9 repelling beads joined by 12 springs

Classical beads a to i move in three dimensions. Each of the springs ab, bc, bf, cd, cf, ci, de, dg, ef, eg, ei, gh has the energy r²/2, and each of the 36 pairs of beads adds 1/r, r being their distance. Springs can cross. Enclose the lowest energy E₀.

Bounds are rounded outwards (lower ones down, upper ones up), the best c down, and energies in other dimensions up. Gaps come from the printed bounds.

For any w > 0, 1/r ≥ m(w) − wr²/2 with m = (3/2)w^(1/3), and equality at w = 1/r³. Giving each pair a weight w leaves Σ m(w) plus a quadratic form in the positions, with the matrix Ω = L − L(w), where L is the springs' graph Laplacian and L(w) that of the weights. So Ω ⪰ 0 proves E₀ ≥ Σ m(w).

Equal weights. The degrees are 1, 3, 4, 3, 4, 3, 3, 1, 2, and det(λ − L) = λ(λ⁴ − 11λ³ + 40λ² − 53λ + 17)(λ⁴ − 13λ³ + 56λ² − 91λ + 45). Its lowest nonzero root, 0.46256, must cover the eigenvalue 9w of L(w), so w = 0.05139 (rounded down) and E₀ ≥ 20.07.

Paths. There are 12, 14, 7, 2, 1 pairs at graph distances D = 1, 2, 3, 4, 5. Try w = c/D³. By Cauchy–Schwarz a pair's r² is at most D times the sum of r² along a shortest path, so it loads each spring there by c/D², shared equally among such paths. The loads, divided by c, are
cd ef: 1 + (10/3)/4 + (5/2)/9 + 1/16 + (1/2)/25 = 2.1936
bc eg: 1 + 3/4 + (5/2)/9 + 1/16 + (1/2)/25 = 2.1103
ab gh: 1 + 2/4 + 3/9 + 1/16 + 1/25 = 1.9358
bf dg: 1 + 2/4 + (3/2)/9 + 1/16 + (1/2)/25 = 1.7492
ci ei: 1 + (7/3)/4 + 1/9 = 1.6944
cf de: 1 + (4/3)/4 = 1.3333
Loads up to 1 keep Ω ⪰ 0, so c ≈ 0.4559. The unrounded c gives m ≈ 1.1544, 0.5772, 0.3848, 0.2886, 0.2309 and E₀ ≥ 25.43. Testing Ω directly allows c = 0.5207, for 26.58.

Free weights. E is convex in the Gram matrix of the beads, so its minimum in 8 dimensions is easy to find, and its unrounded distances give the best w, here rounded down.
pairs | D | r | w | m
ab gh | 1 | 1.249 | 0.513 | 1.2008
bc eg | 1 | 1.332 | 0.423 | 1.1260
bf dg | 1 | 1.207 | 0.569 | 1.2430
cd ef | 1 | 1.433 | 0.339 | 1.0459
cf de | 1 | 1.010 | 0.971 | 1.4854
ci ei | 1 | 1.226 | 0.542 | 1.2230
ac eh | 2 | 2.540 | 0.061 | 0.5905
af dh | 2 | 2.392 | 0.0731 | 0.6272
bd fg | 2 | 2.620 | 0.0556 | 0.5725
be cg | 2 | 2.507 | 0.0634 | 0.5981
bi gi | 2 | 2.315 | 0.0806 | 0.6479
ce | 2 | 1.445 | 0.331 | 1.0376
df | 2 | 1.839 | 0.16 | 0.8143
di fi | 2 | 1.676 | 0.212 | 0.8944
ad fh | 3 | 3.826 | 0.0178 | 0.3916
ae ch | 3 | 3.750 | 0.0189 | 0.3996
ai hi | 3 | 3.477 | 0.0237 | 0.4309
bg | 3 | 3.640 | 0.0207 | 0.4119
ag bh | 4 | 4.869 | 0.00866 | 0.3080
ah | 5 | 6.084 | 0.00443 | 0.2464
Ω has the diagonal 0.279, 1.266, 1.251, 0.603, 1.251, 0.603, 1.266, 0.279, 0.283, and exact elimination finds only the positive pivots 0.279, 0.417, 0.706, 0.128, 0.258, 0.007, 0.05, 0.0008. So E₀ ≥ 28.079. Weights of 14 digits (<0.01 s) give 28.092348, and with the best of 150 descents in 3D,
28.092348 ≤ E₀ ≤ 28.092349.

Relative to the upper bound, the gap is 29% with equal weights, 9.5% with paths, 5.4% with the best c and under 0.0001% with free weights. The relaxed optimum spans 3 dimensions (numerically), with Σx² = 27.0, 2.18, 0.870 along its principal axes. The best energies found in 1D (38.1618) and in 2D (28.4443) obey the same bound.